Bounds on the lowest ²Σu⁺ and ⁴Σu⁺ levels of BeH₂³⁺ (line, R = 1.25 bohr)

Three electrons move in the continuum around fixed nuclei: H(1), Be and H(2) lie on a line in that order, with spacing R, where R = 1.25. In atomic units Ĥ = h₁ + h₂ + h₃ + 1/r₁₂ + 1/r₁₃ + 1/r₂₃, with h = −∇²/2 − 1/r_H(1) − 4/r_Be − 1/r_H(2). Energies omit the nuclear repulsion, 2·4/1.25 + 1/2.5 = 6.8. The point group is D∞h, of whose rotations about the z axis only multiples of 45° are used to sort the states. In each of the sectors ²Σu⁺ (transforming like z) and ⁴Σu⁺, the levels are E₀ ≤ E₁ ≤ …, with each multiplet counted once. Enclose E₀.

Bounds are rounded outwards (lower ones and ρ down, upper ones up). Percentage gaps come from the printed numbers.

The simplest bound unites the centres. With the hydrogen-like g_A = −∇²/2 − 6/r_A, h = (1/6)g_H(1) + (2/3)g_Be + (1/6)g_H(2), so dropping the repulsion and filling each g's shells gives at least −40.5 for doublets (1s² 2s) and −27 for quartets (1s 2s 2p). The states of h below −0.91 are counted by the eigenvalues above 1 of its Birman–Schwinger kernel. Expanding that in 1950 Sturmians, with a bound on the rest, shows that eigenvalue number 31 is at most 0.933, so there are only 30: 6×σg + 4×σu + 4×πu + 2×πg + 2×δg + δu + φu. Gaussian orbitals |i⟩ approximate those, and 3×σg + 2×πu + 2×σu + πg + δg more allow for correlation. Bounds on their residuals prove h ≥ Σ eᵢ|i⟩⟨i| − 0.91(1 − P), where P projects on all 43. These are the main ones used below, with their radius about the centre of charge, their mean inverse distance from each kind of centre (which shows where they sit) and their e:

orbital | √⟨r²⟩ | ⟨1/r_H(1)⟩ | ⟨1/r_Be⟩ | e
1σg | 0.433 | 0.80 | 4.00 | −9.603
1σu | 1.21 | 1.03 | 1.06 | −3.899
2σg | 1.42 | 0.89 | 1.12 | −3.519
1πu | 1.21 | 0.67 | 1.10 | −3.306
3σg | 1.8 | 0.75 | 0.70 | −2.205
1πg | 2.0 | 0.59 | 0.60 | −1.928
2σu | 2.5 | 0.56 | 0.63 | −1.844
1δg | 2.2 | 0.47 | 0.57 | −1.754
4σg | 2.9 | 0.44 | 0.57 | −1.675
3σu | 2.9 | 0.51 | 0.44 | −1.246
4σu | 4.3 | 0.32 | 0.35 | −1.053

Without repulsion a configuration has its bare energy, the sum of its e. Bazley's projection restores part of the repulsion: by Cauchy–Schwarz, 1/r₁₂ is at least the operator that is (Q r₁₂ Q)⁻¹ on a set Q of orbital pairs and 0 elsewhere. One use of it is to split Ĥ into pairs, as half the sum of hᵢ + hⱼ + 2/rᵢⱼ. Each term is then above −11.781 (³Σu⁺) as a triplet and −15.072 (¹Σg⁺) as a singlet. That gives (3/4)(−11.781 − 15.072) ≥ −20.140 for doublets, which have on average 3/2 pairs of each kind, and (3/2)(−11.781) ≥ −17.672 for quartets, whose three pairs are all triplets. With the three projected repulsions kept together, a state with an electron outside P is only known to lie above the other two electrons' bound plus that electron's −0.91. That is a ceiling on the bounds, at −17.046 − 0.91 = −17.956 for doublets and −12.603 − 0.91 = −13.513 for quartets. With all pairs in Q, the sectors with the lowest bounds are:

sector | lowest configuration | bare | configurations | E₀ ≥
²Σu⁺ | (1σg)² 1σu | −9.603 − 9.603 − 3.899 = −23.105 | 1454 | −19.200
²Σg⁺ | (1σg)² 2σg | −9.603 − 9.603 − 3.519 = −22.725 | 1536 | −19.004
²Πu | (1σg)² 1πu | −9.603 − 9.603 − 3.306 = −22.512 | 2267 | −18.626
²Πg | (1σg)² 1πg | −9.603 − 9.603 − 1.928 = −21.134 | 2115 | ceiling
²Δg | (1σg)² 1δg | −9.603 − 9.603 − 1.754 = −20.960 | 1712 | ceiling
⁴Σu⁺ | 1σg 1σu 2σg | −9.603 − 3.899 − 3.519 = −17.021 | 638 | −14.858
⁴Πg | 1σg 1σu 1πu | −9.603 − 3.899 − 3.306 = −16.808 | 1020 | −14.392
⁴Πu | 1σg 2σg 1πu | −9.603 − 3.519 − 3.306 = −16.428 | 1050 | −14.208
⁴Σg⁻ | 1σg (1πu)² | −9.603 − 3.306 − 3.306 = −16.215 | 534 | −13.801
⁴Σg⁺ | 1σg 1σu 2σu | −9.603 − 3.899 − 1.844 = −15.346 | 627 | −13.569

The next bare energies in ²Σu⁺ are (1σg)² 2σu at −21.050, (1σg)² 3σu at −20.452 and (1σg)² 4σu at −20.259. The next bare energies in ⁴Σu⁺ are 1σg 1σu 3σg at −15.707, 1σg 1σu 4σg at −15.177 and 1σg 2σg 2σu at −14.966. With Q limited to pairs of the lowest orbitals (28 s in all), the ceiling and the first two levels' bounds are:

orbitals | ²Σu⁺ ceiling | E₀ ≥ | E₁ ≥ | ⁴Σu⁺ ceiling | E₀ ≥ | E₁ ≥
2 | −18.286 | −19.629 | −19.221 | −14.033 | −16.213 | −14.968
3 | −18.225 | −19.561 | −19.160 | −13.820 | −15.009 | −14.890
5 | −18.220 | −19.556 | −19.155 | −13.594 | −15.009 | −14.890
8 | −18.216 | −19.547 | −19.151 | −13.593 | −15.004 | −14.359
12 | −18.198 | −19.503 | −18.535 | −13.564 | −14.958 | −13.823
18 | −18.195 | −19.496 | −18.339 | −13.562 | −14.954 | −13.801
30 | −18.185 | −19.479 | −18.190 | −13.555 | −14.941 | −13.794
36 | −18.175 | −19.457 | ceiling | −13.550 | −14.928 | −13.771
43 | −17.956 | −19.200 | ceiling | −13.513 | −14.858 | −13.732

For a normalized ψ of K symmetrized correlated Gaussians, λ = ⟨Ĥ⟩ is an upper bound and r = (Ĥ − λ)ψ is the residual. If λ < ρ ≤ E₁, then (Ĥ − E₀)(Ĥ − ρ) ≥ 0, which gives Temple's E₀ ≥ λ − ‖r‖²/(ρ − λ). Even with half its kinetic energy, h is certified to stay above −18.6. So with T the electrons' kinetic energy and any s > 0, Ĥ + c ≥ (T + s)/2 for c = 55.8 + s/2. Dividing the product by Ĥ + c discounts the residual's short wavelengths, and gives the weighted bound E₀ ≥ λ − μ(ρ + c)/(ρ − λ) for a certified μ ≥ 2⟨r|(T + s)⁻¹|r⟩. Both norms are rounded up far enough to cover the rounding of λ.

²Σu⁺ has ρ = −17.956, s = 20 and c = 65.8:

K | λ | ‖r‖² | μ | Temple's bound | weighted bound | seconds
4 | −18.802 | 83.7 | 0.291 | −117.8 | −35.259 | 0.2
8 | −18.935 | 43.2 | 0.0884 | −63.1 | −23.256 | 0.5
16 | −18.978 | 29.1 | 0.0306 | −47.5 | −20.411 | 1.3
32 | −18.992 | 17.7 | 0.00821 | −36.1 | −19.372 | 4.6
64 | −18.9959 | 10.2 | 0.00194 | −28.81 | −19.0852 | 16
128 | −18.9966 | 4.09 | 0.000339 | −22.93 | −19.0122 | 59
256 | −18.99680 | 2.40 | 5.93×10⁻⁵ | −21.31 | −18.99953 | 220

In the last row ρ − λ = 1.04080, so the weighted bound subtracts 5.93×10⁻⁵·47.844/1.04080 ≤ 0.00273.

⁴Σu⁺ has ρ = −13.732, s = 20 and c = 65.8:

K | λ | ‖r‖² | μ | Temple's bound | weighted bound | seconds
4 | −14.662 | 58.4 | 0.198 | −77.5 | −25.748 | 0.2
8 | −14.781 | 39.6 | 0.0748 | −52.6 | −18.494 | 0.5
16 | −14.820 | 23.7 | 0.0229 | −36.7 | −15.916 | 1.3
32 | −14.831 | 12.4 | 0.00578 | −26.2 | −15.105 | 4.0
64 | −14.8346 | 6.05 | 0.00123 | −20.33 | −14.8927 | 14
128 | −14.8352 | 3.25 | 0.000235 | −17.79 | −14.8463 | 52
256 | −14.83529 | 2.10 | 4.79×10⁻⁵ | −16.74 | −14.83756 | 220

In the last row ρ − λ = 1.10329, so the weighted bound subtracts 4.79×10⁻⁵·52.068/1.10329 ≤ 0.00227.

Here are the lower bounds together. In brackets is each one's gap to the best upper bound, relative to the ionization energy (the ion's ground energy, from a separate trial function, less this level's upper bound: −16.861 + 18.996 = 2.135 for ²Σu⁺) and the mean electron repulsion (2.038 for ⁴Σu⁺).

method | ²Σu⁺ | ⁴Σu⁺
united centres | −40.5 (1007%) | −27 (597%)
bare | −23.105 (192%) | −17.021 (107%)
pairs | −20.140 (54%) | −17.672 (139%)
Bazley, 43 orbitals | −19.200 (9.5%) | −14.858 (1.1%)
Temple | −21.31 (108%) | −16.74 (93%)
weighted | −18.99953 (0.13%) | −14.83756 (0.11%)
E₀ ∈ | [−18.99953, −18.99680] | [−14.83756, −14.83529]

⁴Σu⁺ − ²Σu⁺ is in [4.15924, 4.16424], and the first row whose bound on ⁴Σu⁺ proves that order is "bare". Adding 6.8 for the centres puts ²Σu⁺ above −12.200, at least 1.897 above separated ground-state Be²⁺ + H + H⁺ (at most −(4 − 5/16)² − 1/2 ≤ −14.097, by a screened 1s² trial function). Adding 6.8 for the centres puts ⁴Σu⁺ above −8.038, at least 0.962 above separated ground-state Be³⁺ + H + H (−8 − 1/2 − 1/2 = −9). With only ²Σg⁺ ≥ −19.004 from Bazley's projection, this does not prove ²Σu⁺ to be the lowest doublet. The lowest quartet is ⁴Σu⁺, as the same methods give ⁴Πg ≥ −14.392, ⁴Πu ≥ −14.208, ⁴Σg⁻ ≥ −13.801 and at least −13.569 in every other sector. The last trial functions have these means, which are not bounds (Σ runs over the electrons or their pairs, and equivalent centres are averaged):

state | kinetic energy | r₁₂ | Σ1/rᵢⱼ | Σ1/r_H(1) | Σ1/r_Be
²Σu⁺ | 15.045 | 1.21 | 3.743 | 2.586 | 8.153
⁴Σu⁺ | 11.797 | 1.81 | 2.038 | 2.674 | 5.830